³⁴Si in the d5/2–s1/2–d3/2 shell model with a Gaussian force, spin 2

³⁴Si is modelled as six protons outside an inert ²⁸O core, in the finite basis of the orbits 0d5/2, 1s1/2 and 0d3/2 at ε = 0, 3.5 and 6 MeV. They interact only through the force v exp(−r₁₂²/b²), for oscillator orbitals of length b, with v = −30 MeV in spin singlets and 6 MeV in triplets. Bound E, the lowest of the 33 levels with spin I = 2.

Bounds are rounded outwards (lower ones down, upper ones up). Gaps come from the printed numbers.

Diagonal elements of the interaction V, in MeV:
d5/2–d5/2, J = 0, 2, 4: −2.31, −0.68, −0.30
d5/2–s1/2, J = 2, 3: −1.28, 0.28
d5/2–d3/2, J = 1…4: 0.43, −0.17, 0.21, −1.84
s1/2–s1/2, J = 0: −2.44
s1/2–d3/2, J = 1, 2: 0.28, −0.76
d3/2–d3/2, J = 0, 2: −1.40, −0.35
Between J = 0 pairs in d5/2, s1/2, d3/2, V ≈ [−2.31, −0.80, −2.23; −0.80, −2.44, −0.66; −2.23, −0.66, −1.40].

Average over all determinants of (d5/2)⁶. Pair counts times means of the unrounded V are 15·(−0.561) for d5/2–d5/2. With Σε = 0, this centroid, taken without regard to spin, is −8.42.

H is the sum over 15 pairs of V + (ε₁ + ε₂)/5, whose lowest eigenvalues are at least −3.806 (J = 0), −2.260 (J = 2), −1.510 (J = 4) and −0.687 (J = 0). So E ≥ 15·(−3.806) ≥ −57.09. By Yang's bound one pair state holds at most 6·8/(2·12) = 2 pairs, so filling the multiplets gives E ≥ 2·(−3.806) + 10·(−2.260) + 3·(−1.510) ≥ −34.75.

Minimizing ⟨H⟩ over two-body density matrices that obey necessary conditions gives a lower bound. Coupled to good angular momentum, the matrix has 30 entries, with ⟨I²⟩ = 6 (which fixes the spin only on average). D, Q and G require ⟨O†O⟩ ≥ 0 for O = aa, a†a† and a†a, and T1 and T2 require ⟨O†O + OO†⟩ ≥ 0 for a†a†a† and a†a†a, in blocks labelled by the rank of O. Where a row's optimum clearly violates a block not yet imposed, one is named.
conditions | blocks, largest size | E ≥ | gap | violated eigenvalue | time
D | 5, 5 | −37.75 | 690% | G(1): −2.0 | 20 ms
DQ | 10, 5 | −37.00 | 674% | G(1): −2.0 | 30 ms
DG | 11, 8 | −8.92 | 68% | Q(0): −0.11 | 50 ms
DQG | 16, 8 | −8.58 | 60% | T2(1/2): −0.055 | 60 ms
+T1 | 22, 10 | −8.29 | 54% | T2(1/2): −0.032 | 70 ms
+T2 | 29, 32 | −8.14 | 51% | – | 0.2 s
From above, diagonalization (109 states, 20 ms) gives −5.78. So −8.14 ≤ E ≤ −5.78 MeV, with the lower bound from the +T2 row, whose own certificate isn't printed. Gaps to that upper bound are shares of 4.63 MeV, the depth of V's lowest eigenvalue.

In the trial state, the DQG certificate's squares make up its gap of 2.80 MeV (G 82%, Q 16%, D 2%). Of its 6 G blocks, these matter most. Listed, from unrounded values, are the lowest eigenvalue at the DQ optimum, the MeV lost if the block is dropped, its squares' value in the trial state, and the main transitions in its leading square.
block | eigenvalue | loss | value | transitions
(1) | −2.00 | 13 | 1.42 | 69% d3/2→d5/2, 12% d5/2→d5/2, 10% s1/2→s1/2
(2) | −1.13 | 0.30 | 0.31 | 79% d3/2→d5/2, 9% s1/2→d5/2, 5% d5/2→d5/2
(3) | −1.13 | 0.099 | 0.56 | 90% d5/2→d5/2

The orbits' occupations (uncertified), and the number of pairs in the fullest J = 0 state:
optimum | d5/2 | s1/2 | d3/2 | pairs
DQ | 3.00 | 1.00 | 2.00 | 7.80
DQG | 5.54 | 0.15 | 0.31 | 1.01
+T1 | 5.47 | 0.20 | 0.34 | 1.07
+T2 | 5.50 | 0.18 | 0.31 | 0.99
diagonalization | 4.85 | 1.03 | 0.13 | 0.69

With ⟨H⟩ ≤ −5.78 added, the last rung proves that the lowest state has, on average, 4.24 to 5.72 nucleons in d5/2, 0.00 to 1.49 in s1/2 and 0.00 to 1.19 in d3/2. So d5/2 holds at least 0.28 fewer than the 6 of simple filling.